Pairing of 8 active electrons in levels of a periodic 4×6 tight-binding lattice: quasi-spin bounds

Above one frozen level, the model keeps three levels at ε = 0, 1, 2 (in model units), with room for Ω = 2, 2, 6 time-reversed pairs. All 8 electrons are paired (seniority 0). With p_j pairs in level j, and S₊ = Σ S_j₊ creating a pair in any state,
H = 2 p₂ + 4 p₃ − G S₊S₋, G = 0.2.
Bound the lowest energy E in this sector.

Bounds are rounded outwards (lower ones down, upper ones up), and the terms that go into them to the safe side. Gaps come from the printed numbers, unless stated otherwise.

The levels are quasi-spins 1, 1, 3, with S_j₊S_j₋ = p_j(Ω_j − p_j + 1). The Fermi sea p = (2, 2, 0) gives E ≤ 4 − 0.2·(2·1 + 2·1) = 3.2. The total quasi-spin is ≤ 5, so its Casimir gives S₊S₋ ≤ 4·7 = 28 and E ≥ 4 − 0.2·28 = −1.6. The state φ that attains 28 fills each level to 2/5, and has energy (2/5)·28 − 5.6 ≤ 5.600.

Schur complement. The state φ draws 4 of 10 places without replacement, so its energy variance is (4·6/9)·[104/10 − (28/10)²] ≤ 6.8267. Orthogonal to φ the quasi-spin is ≤ 4, so S₊S₋ ≤ 3·6 and H ≥ 4 − 0.2·18 = 0.4. The lower root of (5.6 − E)(0.4 − E) = 6.8267 gives E ≥ −0.687.

Cauchy–Schwarz. Here the hole ordering S₊S₋ = S₋S₊ − 2 does better. With weights w = 0.12, 0.27, 0.61 of sum 1, S₋S₊ ≤ Σ S_j₋S_j₊/w_j, so H ≥ Σ f_j(p_j) + 0.4 with convex f_j:
f₁ = −(0.2/0.12)(p + 1)(2 − p), increments 0, 3.333
f₂ = 2 p − (0.2/0.27)(p + 1)(2 − p), increments 2.000, 3.481
f₃ = 4 p − (0.2/0.61)(p + 1)(6 − p), increments 2.689, 3.344, 4.000, 4.656, 5.311, 5.967
The 4 smallest increments end at 3.333 (next: 3.344) and give p = (2, 1, 1), so E ≥ 0 + 0.5185 + 0.7213 + 0.4 ≥ 1.639.

Barta. No off-diagonal element of H is positive, so E is at least the least local energy Hψ/ψ of any ψ > 0. With the amplitude Π x_j^p_j on each placement of the 4 pairs, Hψ/ψ = Σ 2ε_j p_j − G[4 + (Σ p_j/x_j)(Σ (Ω_j − p_j) x_j)]. For x = 1, 0.83, 0.25, the five lowest of the 9 fillings p and the highest are
(2, 2, 0): 4 − 0.2·(4 + 4.4097·1.5) ≥ 1.877
(2, 0, 2): 8 − 0.2·(4 + 10·2.66) ≥ 1.880
(0, 0, 4): 16 − 0.2·(4 + 16·4.16) ≥ 1.888
(2, 1, 1): 6 − 0.2·(4 + 7.2049·2.08) ≥ 2.202
(1, 0, 3): 12 − 0.2·(4 + 13·3.41) ≥ 2.334
(0, 2, 2): 12 − 0.2·(4 + 10.4097·3) ≥ 4.954
So E ≥ 1.877.

Two-level pieces. Write H as a sum of two pieces, each with one step of the spectrum and a share of G, so that E is at least the sum of their minima. With q pairs above level k, a piece is tridiagonal in q, for two quasi-spins that Perron–Frobenius makes maximal.
k | piece | quasi-spins | q | lowest ≥
1 | 2 q − 0.036 S₊S₋ | 1, 4 | 2 to 4 | 3.3990
2 | 2 q − 0.164 S₊S₋ | 2, 3 | 0 to 4 | −1.4503
Piece 1 has diagonal (3.424, 5.28, 7.28) and off-diagonal −0.036·(6, √40). Shifted by −3.3990, its pivots are 0.0250, 0.0148, 0.37 > 0.
Piece 2 has diagonal (−0.656, 0.032, 1.376, 3.376, 6.032) and off-diagonal −0.164·(√24, √60, √72, √48). Shifted by 1.4503, its pivots are 0.794, 0.670, 0.416, 0.175, 0.12 > 0.
Summing both, E ≥ 1.948.

The projected BCS state (S₁₊ + 0.46 S₂₊ + 0.12 S₃₊)⁴|0⟩/4! has a squared norm of about 0.0951, the t⁴ coefficient of (1 + t)² (1 + 0.2116 t)² (1 + 0.0144 t)⁶. It has ⟨p⟩ ≈ 1.89, 1.52, 0.594 and, from unrounded values, Σ 2ε_j⟨p_j⟩ ≤ 5.41577 and ⟨S₊S₋⟩ ≥ 15.12177, so E ≤ 5.41577 − 0.2·15.12177 ≤ 2.3915. Barta's least and greatest local energies Hψ/ψ for a converged ψ > 0 (9 components, 10 ms) give 2.3726 ≤ E ≤ 2.3727, with ⟨p⟩ ≈ 1.88, 1.53, 0.590. That upper bound is a gain of 0.8273 on the sea, of which this projected state misses 2.3%.

The column G = 0.2 gives the gap from each lower bound above to 2.3727, as a share of that gain. The other two use their own gains, and retuned, unrounded bounds.
method | G = 0.05 | G = 0.2 | G = 0.8 | time
Casimir | 4380% | 480% | 49% | <1 ms
Schur | 5867% | 370% | 11% | <1 ms
Cauchy–Schwarz | 0.78% | 89% | 52% | 40 ms
Barta | 207% | 60% | 2.5% | 10 ms
two-level pieces | 41% | 51% | 1.6% | 9 ms